O(3) quantum rotors on the square lattice

Each site of the infinite square lattice has a unit vector n with 3 components, whose squared angular momentum L² has levels l(l + 1). A site has 4 neighbours.
H = ½ Σ L_i² − 2 Σ_⟨ij⟩ n_i·n_j.
Bound the ground-state energy per site, e.

Bounds are rounded outwards (lower ones down, upper ones up). Gaps come from the printed bounds.

Write the coupling as −4n·γn, where the matrix γ has 1/4 on bonds. Then −1 ≤ γ ≤ 1, and dropping L² gives e ≥ −4. Next give each bond the share |γ_ij| of its ends' kinetic energy. Its ground state is rotation invariant, and there it is |γ_ij| times the pendulum L² − 8 cos θ, with cos θ = n_i·n_j, which is tridiagonal on the zonal harmonics C_l, since cos θ C_l = ((l + 1)C_(l+1) + l C_(l−1))/(2l + 1). Its off-diagonal entries are negative, so putting any positive numbers in place of the C_l bounds it by the least ratio of a row's value to its C_l. Successive ratios C_l/C_(l−1) = 0.565, 0.338, 0.219, 0.178, 1, 1, … give at least −4.524. The shares add up to ½ per site, so e ≥ −2.262.

Completing a square gives L_i² ≥ div F_i − F_i² for any tangent field F_i. For a matrix B = b(γ), let F_i be the part of (Bn)_i tangent to the sphere, and s = n_i·(Bn)_i. Then L_i² ≥ 2(B_ii − s) + s² − (Bn)_i², and s² − 2s ≥ −1. What is left of H is a quadratic form in unit vectors, which its extreme eigenvalue bounds, so
e ≥ tr b − 1/2 − ½ max(b² + 8γ),
with the trace taken per site and the maximum over −1 ≤ γ ≤ 1. Closed walks give tr γ² = 4/4² = 1/4, tr γ⁴ = 36/4⁴ and tr γ⁶ = 400/4⁶, while tr γ = tr γ³ = tr γ⁵ = 0.
b = 2.31 − 1.73γ has tr b = 2.31 and b² + 8γ = 5.3361 + 0.0074γ + 2.9929γ² ≤ 8.337, so e ≥ −2.359.
b = 2.8 − 1.7γ − 0.85γ² has tr b = 2.5875 and b² + 8γ = 7.84 − 1.52γ − 1.87γ² + 2.89γ³ + 0.7225γ⁴ ≤ 8.063, so e ≥ −1.944.
b = 2.83 − 1.41γ − 0.75γ² − 0.51γ³ has tr b = 2.6425 and b² + 8γ = 8.0089 + 0.0194γ − 2.2569γ² − 0.7716γ³ + 2.0007γ⁴ + 0.765γ⁵ + 0.2601γ⁶ ≤ 8.026, so e ≥ −1.871.
The spherical model's b = √(8 − 8γ) has tr b ≥ 2.7098 by Gauss quadrature, so e ≥ −1.791, which is the spin-wave energy less 1/2.

From above, independent rotors with |ψ|² = exp(κ cos θ) have ⟨cos θ⟩ = m(κ) = coth κ − 1/κ and energy ¼κm − 4m². At κ = 5.1, m = 0.8040 and e ≤ −1.560. If |ψ|² is the distribution of the directions of correlated Gaussian vectors, the bound is only −1.154.

The table collects the lower bounds, by the degree of b. Gaps to −1.560 are relative to the best trial state's |e|, 1.560.
method | e ≥ | gap | seconds
single bonds | −2.262 | 45% | –
degree 1 | −2.359 | 51% | 0.002
degree 2 | −1.944 | 25% | 0.004
degree 3 | −1.871 | 20% | 0.009
degree 5 | −1.818 | 17% | 0.01
degree 8 | −1.799 | 15% | 0.05
square root | −1.791 | 15% | 0.04
So −1.791 ≤ e ≤ −1.560. Second-order perturbation theory gives −(2 × 4)/6 ≈ −1.333, above a trial state. Spin waves give −4 + 2.710 ≈ −1.29, above a trial state.
The structure factor S(k) averages to n² = 1 over the zone. For k ≠ 0, reflection positivity caps each component's susceptibility at 1/ε, with ε = 8(1 − γ(k)), and its double commutator with H is 2/3. So S(k) ≤ ½√(6/ε), whose average is at most ½√6 × 0.455. The rest, at least 0.44, must sit at k = 0, which proves long-range order.

With N components, the coupling scaled as N(N − 1), and the better lower bound's gap relative to the size of the upper bound:
N | factor | e ≥ (bonds) | e ≥ (square root) | e ≤ | state | gap
2 | 1/3 | −0.791 | −0.677 | −0.576 | product | 18%
5 | 10/3 | −7.28 | −5.44 | −4.80 | product | 13%
9 | 12 | −25.66 | −18.46 | −16.41 | product | 12%
16 | 40 | −84.46 | −59.59 | −55.24 | Gaussian | 7.9%
32 | 496/3 | −346.60 | −241.39 | −232.46 | Gaussian | 3.8%